Charge transfer with three strictly correlated electrons on 10 sites of a simple cubic lattice

A finite lattice model has three electrons, at most one per site. The sites are A (2,1,0), B (1,0,1), C (2,0,1), D (0,1,1), E (1,1,1), F (2,1,1), G (1,0,2), H (0,1,2), J (1,1,2), K (1,2,2). The Coulomb pair energy 60/r is rounded to w = 60, 42, 35, 30, 27, 24, 21 at squared distances r² = 1, 2, 3, 4, 5, 6, 8. For 0 ≤ x ≤ 0.55 the mean occupations are ρ = A x, B 0.55 − x, C 0.7 − x, D 0.15, E x, F 0.3, G 0.75 − x, H 0.2, J 0.35, K x. A plan is a mixture of configurations (lists of occupied sites) with these means, and V(x) is the least mean repulsion of any plan.

The pair energies are
   B  C  D  E  F  G  H  J  K
A 35 42 27 42 60 24 21 27 24
B    60 42 60 42 60 35 42 27
C       27 42 60 42 24 35 24
D          60 30 35 60 42 35
E             60 42 42 60 42
F                35 27 42 35
G                   42 60 30
H                      60 42
J                         60

Lower bounds. For a potential u on the sites, let c be the least of repulsion minus summed u over the 120 configurations. Averaging over a plan gives V(x) ≥ c + Σ u_i ρ_i(x), a line of slope u_A + u_E + u_K − u_B − u_C − u_G. Each u below is optimal at the stated x, and a configuration that attains c is in brackets.
1. At x = 0, u = (12, 52, 45, 8, 30, 34, 52, 12, 41, 0) has c = 104 − 105 = −1 (ABJ) and Σuρ = 127.25 − 107x, so V ≥ 126.25 − 107x.
2. At x = 0.55, u = (11, 11, 11, 0, 37, 33, 7, 11, 35, 14) has c = 105 − 59 = 46 (AEH) and Σuρ = 43.35 + 33x, so V ≥ 89.35 + 33x.
3. Lines 1 and 2 cross at x ≈ 0.26, where u = (0, 18, 18, 0, 30, 22, 22, 4, 30, 0) has c = 104 − 48 = 56 (ABJ) and Σuρ = 56.9 − 28x, so V ≥ 112.9 − 28x.
4. Lines 1 and 3 cross at x ≈ 0.17, where u = (8, 34, 34, 8, 30, 30, 34, 12, 34, 0) has c = 104 − 76 = 28 (ABJ) and Σuρ = 92.5 − 64x, so V ≥ 120.5 − 64x.
5. Lines 2 and 3 cross at x ≈ 0.39, where u = (4, 12, 12, 0, 37, 26, 15, 7, 36, 7) has c = 104 − 52 = 52 (ABJ) and Σuρ = 48.05 + 9x, so V ≥ 100.05 + 9x.
6. Lines 1 and 4 cross at x ≈ 0.13, where u = (12, 45, 38, 8, 30, 34, 45, 12, 34, 0) has c = 104 − 91 = 13 (ABJ) and Σuρ = 110.8 − 86x, so V ≥ 123.8 − 86x.
7. Lines 3 and 4 cross at x ≈ 0.21, where u = (4, 26, 26, 4, 30, 26, 26, 8, 30, 0) has c = 104 − 60 = 44 (ABJ) and Σuρ = 72.5 − 44x, so V ≥ 116.5 − 44x.
8. Lines 3 and 5 cross at x ≈ 0.35, where u = (0, 12, 12, 0, 30, 22, 12, 0, 26, 0) has c = 104 − 38 = 66 (ABJ) and Σuρ = 39.7 − 6x, so V ≥ 105.7 − 6x.
9. Lines 2 and 5 cross at x ≈ 0.45, where u = (9, 12, 12, 0, 37, 31, 10, 7, 31, 7) has c = 104 − 52 = 52 (ABJ) and Σuρ = 44.05 + 19x, so V ≥ 96.05 + 19x.
10. Lines 1 and 6 cross at x ≈ 0.12, where u = (12, 52, 45, 8, 30, 34, 45, 12, 34, 0) has c = 104 − 98 = 6 (ABJ) and Σuρ = 119.55 − 100x, so V ≥ 125.55 − 100x.
11. Lines 3 and 8 cross at x ≈ 0.33, where u = (0, 18, 18, 0, 30, 22, 18, 0, 26, 0) has c = 104 − 44 = 60 (ABJ) and Σuρ = 51.7 − 24x, so V ≥ 111.7 − 24x.
12. Lines 5 and 8 cross at x ≈ 0.38, where u = (0, 12, 12, 0, 33, 22, 15, 3, 32, 3) has c = 104 − 44 = 60 (ABJ) and Σuρ = 44.65 − 3x, so V ≥ 104.65 − 3x.
13. Lines 2 and 9 cross at x ≈ 0.48, where u = (9, 12, 12, 0, 37, 31, 10, 14, 38, 14) has c = 104 − 59 = 45 (ABJ) and Σuρ = 47.9 + 26x, so V ≥ 92.9 + 26x.
14. Lines 2 and 13 cross at x ≈ 0.51, where u = (8, 12, 9, 0, 37, 30, 8, 12, 36, 14) has c = 104 − 56 = 48 (ABJ) and Σuρ = 42.9 + 30x, so V ≥ 90.9 + 30x.

Upper bounds. At both ends, and wherever the highest line changes, a plan attains it:
x = 0: 0.3 BFG + 0.25 BCJ + 0.2 CGH + 0.15 CDG + 0.1 CGJ costs 0.3·137 + 0.25·137 + 0.2·108 + 0.15·104 + 0.1·137 = 126.25.
Lines 1 and 10, x = 0.7/7 = 0.1: 0.2 BFJ + 0.2 CGH + 0.15 CDG + 0.1 ABJ + 0.1 BFG + 0.1 CEG + 0.1 CGK + 0.05 BCJ costs 0.2·126 + 0.2·108 + 0.15·104 + 0.1·104 + 0.1·137 + 0.1·126 + 0.1·96 + 0.05·137 = 115.55.
Lines 10 and 6, x = 1.75/14 = 0.125: 0.225 BFJ + 0.175 CGH + 0.15 CDG + 0.125 ABJ + 0.125 CEG + 0.125 CGK + 0.05 BFG + 0.025 BFH costs 0.225·126 + 0.175·108 + 0.15·104 + 0.125·104 + 0.125·126 + 0.125·96 + 0.05·137 + 0.025·104 = 113.05.
Lines 6 and 4, x = 3.3/22 = 0.15: 0.2 BFJ + 0.15 ABJ + 0.15 CDG + 0.15 CEG + 0.15 CGK + 0.1 CGH + 0.05 BFH + 0.05 FGH costs 0.2·126 + 0.15·104 + 0.15·104 + 0.15·126 + 0.15·96 + 0.1·108 + 0.05·104 + 0.05·104 = 110.9.
Lines 4 and 7, x = 4/20 = 0.2: 0.2 ABJ + 0.2 CEG + 0.2 CGK + 0.1 BFH + 0.1 CDJ + 0.1 FGH + 0.05 BFJ + 0.05 DFG costs 0.2·104 + 0.2·126 + 0.2·96 + 0.1·104 + 0.1·104 + 0.1·104 + 0.05·126 + 0.05·100 = 107.7.
Lines 7 and 3, x = 3.6/16 = 0.225: 0.225 ABJ + 0.225 CGK + 0.125 CEH + 0.125 DFG + 0.1 BFJ + 0.1 CEG + 0.075 FGH + 0.025 CDJ costs 0.225·104 + 0.225·96 + 0.125·108 + 0.125·100 + 0.1·126 + 0.1·126 + 0.075·104 + 0.025·104 = 106.6.
Lines 3 and 11, x = 1.2/4 = 0.3: 0.2 ABJ + 0.2 CEH + 0.2 FGK + 0.1 AEG + 0.1 CDJ + 0.1 CGK + 0.05 BFJ + 0.05 DFG costs 0.2·104 + 0.2·108 + 0.2·100 + 0.1·108 + 0.1·104 + 0.1·96 + 0.05·126 + 0.05·100 = 104.5.
Lines 11 and 8, x = 6/18 = 1/3: 17/60 FGK + 13/60 ABJ + 0.2 CEH + 2/15 CDJ + 0.1 AEG + 1/30 CEK + 1/60 AGK + 1/60 DFG costs (17/60)·100 + (13/60)·104 + 0.2·108 + (2/15)·104 + 0.1·108 + (1/30)·108 + (1/60)·78 + (1/60)·100 = 103.7.
Lines 8 and 12, x = 1.05/3 = 0.35: 0.25 FGK + 0.2 ABJ + 0.2 CEH + 0.1 AEG + 0.1 CDJ + 0.05 AGK + 0.05 CEK + 0.05 DFJ costs 0.25·100 + 0.2·104 + 0.2·108 + 0.1·108 + 0.1·104 + 0.05·78 + 0.05·108 + 0.05·114 = 103.6.
Lines 12 and 5, x = 4.6/12 = 23/60: 0.2 CEH + 1/6 ABJ + 0.15 AGK + 0.15 DFJ + 0.15 FGK + 1/12 CEK + 1/15 AEG + 1/30 CEJ costs 0.2·108 + (1/6)·104 + 0.15·78 + 0.15·114 + 0.15·100 + (1/12)·108 + (1/15)·108 + (1/30)·137 = 103.5.
Lines 5 and 9, x = 4/10 = 0.4: 0.2 CEH + 0.15 ABJ + 0.15 AGK + 0.15 DFJ + 0.15 FGK + 0.1 CEK + 0.05 AEG + 0.05 AEJ costs 0.2·108 + 0.15·104 + 0.15·78 + 0.15·114 + 0.15·100 + 0.1·108 + 0.05·108 + 0.05·129 = 103.65.
Lines 9 and 13, x = 3.15/7 = 0.45: 0.15 AGK + 0.15 CEK + 0.15 DFJ + 0.15 FGK + 0.1 ABJ + 0.1 AEH + 0.1 AEJ + 0.1 CEH costs 0.15·78 + 0.15·108 + 0.15·114 + 0.15·100 + 0.1·104 + 0.1·105 + 0.1·129 + 0.1·108 = 104.6.
Lines 13 and 14, x = 2/4 = 0.5: 0.2 CEK + 0.15 AEH + 0.15 AEJ + 0.15 AGK + 0.15 DFJ + 0.1 FGK + 0.05 ABJ + 0.05 FHK costs 0.2·108 + 0.15·105 + 0.15·129 + 0.15·78 + 0.15·114 + 0.1·100 + 0.05·104 + 0.05·104 = 105.9.
Lines 14 and 2, x = 1.55/3 = 31/60: 0.2 AEJ + 11/60 AGK + 11/60 CEK + 0.15 DFJ + 2/15 AEH + 1/15 FHK + 0.05 FGK + 1/30 BFK costs 0.2·129 + (11/60)·78 + (11/60)·108 + 0.15·114 + (2/15)·105 + (1/15)·104 + 0.05·100 + (1/30)·104 = 106.4.
x = 0.55: 0.2 AEJ + 0.15 AGK + 0.15 CEK + 0.15 DFJ + 0.1 AEH + 0.1 AEK + 0.1 FHK + 0.05 FGK costs 0.2·129 + 0.15·78 + 0.15·108 + 0.15·114 + 0.1·105 + 0.1·108 + 0.1·104 + 0.05·100 = 107.5.
Mixing neighbouring plans attains it in between, so V is exact throughout. Its greatest sag below its end-to-end chord is 11.98, and relative to that the largest gap was 62% with 2 lines, 13% with 3, 12% with 4, 3.8% with 5 to 8, 1.7% with 9 to 12 and 0.24% with 13.

At a kink two potentials are optimal, so their difference stops a combination of counts n from fluctuating:
x | slope | in every optimal plan
0.1 | −107 → −100 | n(GJ) = 1
0.125 | −100 → −86 | n(BC) = 1
0.15 | −86 → −64 | 11n(BG) + 4n(ACF) = 15
0.2 | −64 → −44 | n(EK) − n(BCG) = −1
0.225 | −44 → −28 | n(EJK) − n(BC) = 0
0.3 | −28 → −24 | n(GHJ) = 1
1/3 | −24 → −6 | n(BCG) = 1
0.35 | −6 → −3 | 2n(J) + n(EGHK) = 2
23/60 | −3 → 9 | n(BCDG) = 1
0.4 | 9 → 19 | n(AF) − n(GJ) = 0
0.45 | 19 → 26 | n(HJK) = 1
0.5 | 26 → 30 | 3n(C) + 2n(GHJ) + n(AF) = 3, and also n(CGHJ) = 1
31/60 | 30 → 33 | 4n(AF) + 3n(C) + n(DEK) = 5, and also n(ADEFK) = 2
For any bias b between −86 and −64, V(x) − bx is least at x = 0.15.